Exactly solvable pieces for the SU(4) Heisenberg model on the square-kagome lattice, J = (1, 1/3)

SU(4) spins, each with four colours, sit on the infinite square-kagome lattice (corner-sharing triangles around squares and octagons). Its 2D cell has six sites (A1, A2, B1 to B4), and B2(0,1) is B2 shifted by (0,1) cells. Each cell's twelve bonds form two symmetry classes:
class 1, J₁ = 1: A1–B1, A1–B2(0,1), A1–B3, A1–B4(0,1), A2–B1(−1,0), A2–B2(−1,0), A2–B3, A2–B4 (making a connected net)
class 2, J₂ = 1/3: B1–B2, B1–B3, B2–B4, B3–B4 (making squares)
H = Σ J Pᵢⱼ counts each bond once, and Pᵢⱼ swaps two sites' colours. Bound the ground-state energy per site, e.

Decimal bounds are rounded outwards (lower ones down, upper ones up). Gaps and percentages come from the printed numbers.

Let pₖ be the mean of ⟨P⟩ over class k. The classes have 4/3 and 2/3 bonds per site, so e = (4/3)p₁ + (2/9)p₂. An operator inequality on a small piece, averaged over its symmetry copies, constrains p₁ and p₂ in any state. Minimizing e under such constraints gives a lower bound. A piece's sites are numbered as listed. The sum C of all swaps within a set equals Σ (column − row) over the boxes of its Young diagram, which has at most four rows, and subsets' diagrams combine by the Littlewood–Richardson rule. Diagrams are given by row lengths, in the order of the C terms.

Single bonds allow −1 ≤ p₁, p₂ ≤ 1, so e ≥ −14/9, with the optimum p = (−1, −1).

Stars.
(a) On the four-arm star {A1, B1, B3, B2(0,1), B4(0,1)}, P₁₂+P₁₃+P₁₄+P₁₅ = C(1…5) − C(2…5) has minimum −3, at [2,1³] [2,1,1] (C = −5, −2), and next −2, for example at [2,2,1] [2,2] (C = −2, 0). Its four bonds of class 1 give 4p₁ ≥ −3, which the last optimum's −4 violates.
(b) The four-arm star {B1, A1, B2, B3, A2(1,0)} has the levels of (a). Its bonds 1–2, 1–5 (class 1) and 1–3, 1–4 (class 2) give 2p₁ + 2p₂ ≥ −3, which the last optimum's −4 violates.
By (a) and (b), e = (5/18)(4p₁) + (1/9)(2p₁ + 2p₂) ≥ −5/6 − 1/3 = −7/6, now at p = (−3/4, −3/4).

Simplices gain nothing, as p = (−3/4, −3/4) still satisfies the one inequality kept for these pieces: 2p₁ + p₂ ≥ −3, from equal weights on the triangle {A1, B1, B3}.

Complete multipartite pieces gain nothing, as p = (−3/4, −3/4) still satisfies the one inequality kept for these pieces: 4p₂ ≥ −4, from equal weights on the square {B1, B4, B2, B3} (opposite corners first).

Pieces with weighted inner bonds gain nothing, as p = (−3/4, −3/4) still satisfies all 10 inequalities kept for these pieces, which aren't listed here.

Trial states give upper bounds.
A group of n sites, antisymmetrized in n colours, has P = −1 inside. Between groups of n and m sites with s colours in common, ⟨P⟩ = s/(nm).
Colour {A1, B1, B3} with 1,2,3, {A2, B1(−1,0), B2(−1,0)} with 1,2,4, {B2, B4, A1(0,−1)} with 2,3,4 and {A2(0,1), B3(0,1), B4(0,1)} with 1,3,4, and repeat by (1,1) and (1,−1). Then p₁ = (8 × (−1) + 8 × 2/9)/16 = −7/18 and p₂ = (4 × (−1) + 4 × 2/9)/8 = −7/18, so e ≤ −49/81 < −0.6049.
Colour {A1, A2, B1, B3} with 1,2,3,4, {B2, B4, A1(0,−1), B3(0,−1)} with 1,2,3,4 and {A2(0,1), B4(0,1), B1(−1,1), B2(−1,1)} with 1,2,3,4, and repeat by (1,0) and (0,2). Then p₁ = (9 × (−1) + 7 × 1/4)/16 = −29/64 and p₂ = (3 × (−1) + 5 × 1/4)/8 = −7/32, so e ≤ −47/72 < −0.6527.
Random colours have e = 7/18, and the second state gains 25/24 on that.

Each row keeps the pieces above it, except in the last column. Gaps run from the exact fractions above to the −47/72 of the second state, relative to that gain.
pieces added | inequalities kept for these pieces (the strongest for each left side) | e ≥ | gap | e ≥ from these and single bonds
single bonds | 4 | −1.5556 | 87% | −1.5556
stars | 5 | −1.1667 | 49% | −1.1667
simplices | 1 | −1.1667 | 49% | −1.5556
complete multipartite pieces | 1 | −1.1667 | 49% | −1.5556
pieces with weighted inner bonds | 10 | −1.1667 | 49% | −1.5556
Of the inequalities kept in all rows together, 13 aren't printed above, as no bound in the table needs them.

So −1.1667 ≤ e ≤ −0.6527. The second state leaves slack 19/16 in (a) and 53/32 in (b). Multiplied by 5/18 and 1/9, that is 64% and 36% of the gap of 37/72. With e ≤ −47/72, single bonds and the lettered inequalities force −0.750 ≤ p₁ ≤ −0.322. Separable pairs have p₁ ≥ 0, so there are entangled bonds in class 1.

With unweighted pieces alone, the bound depends on the number of colours as follows:
colours | inequalities that decide | e ≥
2 | 4p₁ ≥ −1 (four-arm star); 2p₁ + p₂ ≥ 0 (triangle) | −2/9
3 | 4p₁ ≥ −2 (four-arm star); 2p₁ + 2p₂ ≥ −2 (four-arm star) | −7/9
4 | 4p₁ ≥ −3 (four-arm star); 2p₁ + 2p₂ ≥ −3 (four-arm star) | −7/6
5, 6 or 8 | p₁ ≥ −1 (bond); p₂ ≥ −1 (bond) | −14/9